A static Holstein distortion of the Hubbard model with exchange on a chain with triangles, four-rings and eight sites per cell at n = 1

Spin-½ electrons move on an infinite one-dimensional lattice with sites A, B, C, D, E, F, G and L in each cell. Each cell's bonds, with the far end's cell offset in brackets, are of five types:
  α: A–C, B–D, E–G, F–L
  β: A–D, E–L
  γ: B–C, F–G
  δ: B–F, C–G, F–B(1), G–C(1)
  ζ: B–G, F–C(1)
Coordination numbers are 2 for A, D, E and L, and 5 for B, C, F and G.

  H = Σ_bonds [−t T_ij + J S_i·S_j] + Σ_sites U d_i,

with T_ij = Σ_σ (c†_iσ c_jσ + h.c.), n_i = n_i↑ + n_i↓, d_i = n_i↑ n_i↓ and S_i the spin at i. Here t = 1, J = 1 and U = 4. There is n = 1 electron per site, and e is the ground-state energy per site. A static distortion adds u n_i to H on A and L, and subtracts it on D and E, at an elastic cost Ku² per site, with |u| ≤ 4. For which K does the minimum of Φ = e(u) + Ku² provably lie at u ≠ 0, and where?

Bounds on e, Φ and |u| are rounded outwards (lower ones down, upper ones up), and the limits on K down. Gaps come from the printed numbers.

Lower bounds come from Anderson's argument. In a symmetry-averaged state equivalent terms have equal means, so one cell of H − μ Σ n_i has the same mean as any cluster operator h with the same total coefficient for each type of term. That mean is at least the lowest level of h over all particle numbers, or the sum of these if several clusters share h. The equivalent sites are A ~ D ~ E ~ L and B ~ C ~ F ~ G. At u ≠ 0 only the symmetries that keep the distortion count, so some types split. The coefficients are optimized on the sites B0 F0 G0 C1 (I) and A0 B0 C0 D0 (II), and then on B0 C0 E0 F0 G0 L0 C1, in 2 s a point. Sites are named by position, so B1 is site B of cell 1. Upper bounds are from matrix-product states of bond dimension up to 56. The gap between the two is given relative to the energy 1.098 that the undistorted trial state gains over uncorrelated sites, filled at random so as to minimize just the on-site terms. At u = 0 these have energy 0.

At u = 0, with sites numbered from 1 as listed, the coefficients on four sites, at μ = 2.64, round to
  h on I = −0.78 T_23 − 4(T_12 + T_34)/2 − 2(T_13 + T_24)/2 + 3.78 S_2·S_3 + 4(S_1·S_2 + S_3·S_4)/2 + 2(S_1·S_3 + S_2·S_4)/2 + 2.5(d_1 + d_4)/2 + 13.98(d_2 + d_3)/2 − 1.01(n_1 + n_4)/2 − 7.23(n_2 + n_3)/2.
  h on II = −4(T_13 + T_24)/2 − 2 T_14 − 1.22 T_23 + 4(S_1·S_3 + S_2·S_4)/2 + 2 S_1·S_4 − 1.78 S_2·S_3 + 16(d_1 + d_4)/2 − 0.48(d_2 + d_3)/2 − 10.56(n_1 + n_4)/2 − 2.32(n_2 + n_3)/2.
With 0, 1, 2, … electrons the lowest levels are about 0.00, −6.03, −12.77, −13.88, −15.595, −12.98, −11.42, −4.81, 0.00 on I; 0.00, −7.99, −15.21, −17.64, −20.389, −20.20, −20.33, −15.67, −10.24 on II. The proved minima give e ≥ [−15.5952 − 20.3894 + 2.64 × 8]/8 ≥ −1.859.

At u = 2, the coefficients on four sites, at μ = 2.2, round to
  h on I = −0.83 T_23 − 2 T_12 − T_13 − 2 T_34 − T_24 + 3.91 S_2·S_3 + 2 S_1·S_2 + S_1·S_3 + 2 S_3·S_4 + S_2·S_4 + 1.1 d_1 + 5.12 d_3 + 5.1 d_2 + 1.21 d_4 − 0.29 n_1 − 1.77 n_3 − 3.66 n_2 − 0.59 n_4.
  h on II = −2 T_13 − 2 T_14 − 1.17 T_23 − 2 T_24 + 2 S_1·S_3 + 2 S_1·S_4 − 1.91 S_2·S_3 + 2 S_2·S_4 + 8 d_1 + 1.78 d_2 + 1.69 d_3 + 8 d_4 − 0.4 n_1 − 8.4 n_4 − 2.34 n_2 − 0.15 n_3.
The levels are about 0.00, −5.55, −11.65, −12.68, −14.219, −11.65, −10.04, −4.72, −0.09 on I; 0.00, −9.47, −15.80, −17.45, −18.868, −18.20, −17.32, −11.78, −3.11 on II. The proved minima give e ≥ [−14.2195 − 18.8679 + 2.2 × 8]/8 ≥ −1.936.

The table's other lower bounds, including all those on 7 sites, come from separate certificates that are not shown. Unless stated otherwise, what follows uses the better lower bound in each row.
u | lower bound, 4 sites | lower bound, 7 sites | upper bound | gap
0 | −1.859 | −1.224 | −1.098 | 11%
0.25 | −1.860 | −1.256 | – | –
0.5 | −1.864 | −1.260 | −1.103 | 14%
1 | −1.879 | −1.276 | −1.115 | 15%
1.5 | −1.903 | −1.309 | −1.138 | 16%
2 | −1.936 | −1.369 | −1.181 | 17%
2.5 | −1.980 | −1.464 | −1.266 | 18%
3 | −2.037 | −1.600 | −1.408 | 17%
4 | −2.315 | −1.962 | – | –

The lattice distorts if some trial state has Φ below the lower bound at u = 0:
  u = 0.5: −1.103 is too high
  u = 1: −1.115 is too high
  u = 1.5: −1.138 is too high
  u = 2: −1.181 is too high
  u = 2.5: (−1.224 + 1.266)/2.5² proves it for K < 0.006
  u = 3: (−1.224 + 1.408)/3² proves it for K < 0.020
So u ≠ 0 for every K < 0.020. The bound from four sites would prove nothing. If the trial energy at u = 0 were exact, the limit would be 0.034.

A symmetry reverses u, and e is concave in u since H is linear in it. So between grid points e lies above the chords of the lower bounds. At K = 0.016 the best trial state has Φ ≤ −1.408 + 0.016 × 3² ≤ −1.264.
range of u | slope of the chord | Φ is at least | verdict
0 to 0.25 | −0.128 | −1.255 | excluded
0.25 to 0.5 | −0.016 | −1.256 | excluded
0.5 to 1 | −0.032 | −1.260 | excluded
1 to 1.5 | −0.066 | −1.273 | possible
1.5 to 2 | −0.12 | −1.305 | possible
2 to 2.5 | −0.19 | −1.364 | possible
2.5 to 3 | −0.272 | −1.456 | possible
3 to 4 | −0.362 | −1.706 | possible
Solving for the crossings, and rounding outwards, leaves 1.12 ≤ |u| ≤ 4.

At K = 0.011, u = 3 gives Φ ≤ −1.309, which leaves 1.79 ≤ |u| ≤ 4. At K = 0.03, u = 3 gives Φ ≤ −1.138, which leaves every u. At K = 0.1, u = 0 gives Φ ≤ −1.098, which leaves |u| ≤ 1.44.